6 + 4 unequal charges on the sphere S² with the inverse-cube repulsion 1/r³

10 classical particles lie on the unit sphere in ℝ³: 6 of kind A with charge q = 1 and 4 of kind B with charge q = 3. A pair at chord distance r has the energy qq′ times 1/r³. Enclose the lowest total energy E₀.

Bounds are rounded outwards (lower ones down, upper ones up). Unless stated otherwise, gaps come from the printed bounds, and shares of the gap are rounded so that they add up.

With t = x·y = 1 − r²/2, two unit charges have f(t) = 1/(2 − 2t)^(3/2). The zonal polynomials of S² are P₁ = t, P₂ = (3t² − 1)/2, P₃ = (5t³ − 3t)/2, P₄ = (35t⁴ − 30t² + 3)/8, … By the addition theorem, Σ_ij z_i z_j P_k(t_ij) ≥ 0 for any weights z.

First take z = q. Then any h = Σ c_k P_k ≤ f with c₁, c₂, … ≥ 0 gives E₀ ≥ [324c₀ − 42h(1)]/2, as Σq = 18 and Σq² = 42. That is the Delsarte–Yudin problem for M = 54/7 ≈ 7.714 equal particles. If their low multipoles vanished, a particle's partners would have Σ t^j = M⟨t^j⟩ − 1, with the uniform average ⟨t^j⟩, that is −1, 1.5714, −1, 0.5429, … The best h of degree m touches f at the nodes t of their Gauss or Radau rule, with weights w, and proves 21 Σ w f. The table uses the unrounded t and w.
m | t (w) | f(t) | lower bound
1 | −0.149 (6.71) | 0.2871 | 40.4
2 | −1 (1.52), 1/10 (5.19) | 0.1250, 0.4141 | 49.16
3 | −0.745 (2.51), 0.207 (4.21) | 0.1534, 0.5002 | 52.26

A single h touches f at the same t for all pairs, whatever their charges. Instead give pairs of the kinds a and b their own h_ab = c_ab + Σ G_k[a, b] P_k ≤ f. If the matrices G_k are positive semidefinite, each multipole term T_k = ½ Σ_ij q_i q_j G_k[a_i, a_j] P_k(t_ij) is nonnegative, and E is a constant plus Σ_pairs qq′(f − h_ab) + Σ T_k. A certificate of degree 4, checked in interval arithmetic, is
h_AA = 0.82239 + 1.4636 P₁ + 1.2834 P₂ + 0.7586 P₃ + 0.2414 P₄
h_AB = 0.66259 + 1.0066 P₁ + 0.6957 P₂ + 0.2884 P₃ + 0.0424 P₄
h_BB = 0.53929 + 0.6951 P₁ + 0.3772 P₂ + 0.1097 P₃ + 0.0075 P₄
The G_k pass an exact positivity test, with determinants 0.0041, 0.00010, 4.4×10⁻⁵, 1.3×10⁻⁵. The constant is qq′c_ab for each pair, less ½q² Σ_k G_k[a, a] for each particle:
E₀ ≥ 15 × 0.82239 + 72 × 0.66259 + 54 × 0.53929 − 3 × 3.747 − 18 × 1.1895 = 56.51199.

Semidefinite programs give the best certificates. The middle columns are the dual optimum's nearest shell with at least 0.05 partners, as t (partners), and are uncertified.
degree | A around A | A around B | B around B | lower bound | seconds
1 | 0.003 (5) | −0.111 (6) | −0.237 (3) | 40.9 | 0.06
2 | 0.317 (3.04) | 0.158 (5.18) | −0.041 (2.09) | 50.66 | 0.09
4 | 0.546 (1.68) | 0.317 (4.13) | 0.001 (1.65) | 56.520 | 0.1
5 | 0.528 (1.8) | 0.328 (3.9) | 0.042 (1.6) | 56.711 | 0.2
9 | 0.526 (1.73) | 0.329 (3.97) | 0.06 (1.44) | 56.754 | 0.3
16 | 0.525 (1.74) | 0.329 (3.96) | 0.06 (1.45) | 56.754 | 0.7

The best of 800 numerical descents (point group Cs) has its nearest pairs in these ranges (up to four in a row).
pairs | t (partners) | energy of all such pairs
A around A | 0.6 to 0.55 (1.67), 0.39 (0.67), −0.18 (0.67), −0.27 (0.33) | 9.6501
A around B | 0.38 to 0.33 (2.75), 0.18 (0.5), −0.35 (0.5), −0.53 to −0.57 (0.75) | 30.8125
B around B | 0.11 to 0.06 (1.5), 0.004 (0.5), −0.74 (1) | 16.7935
So 56.754 ≤ E₀ ≤ 57.257. Relative to the upper bound, the gap is 8.7% with a single h of degree 3, and with matrices 29% at degree 1, 12% at 2, 1.3% at 4, 0.95% at 5, 0.88% at 9 and 0.88% at 16.

From unrounded values, the last gap comes from f − h on AA pairs (26%), T₁ (18%), f − h on AB pairs (18%), T₄ (8%) and other terms, each no larger (30% in all). In the degree-16 certificate, the top eigenvectors of G₁, G₂, …, times the charges, weight a B 2.02, 1.59, 1.06, 0.37, −0.77 times as much as an A, against the charge ratio 3.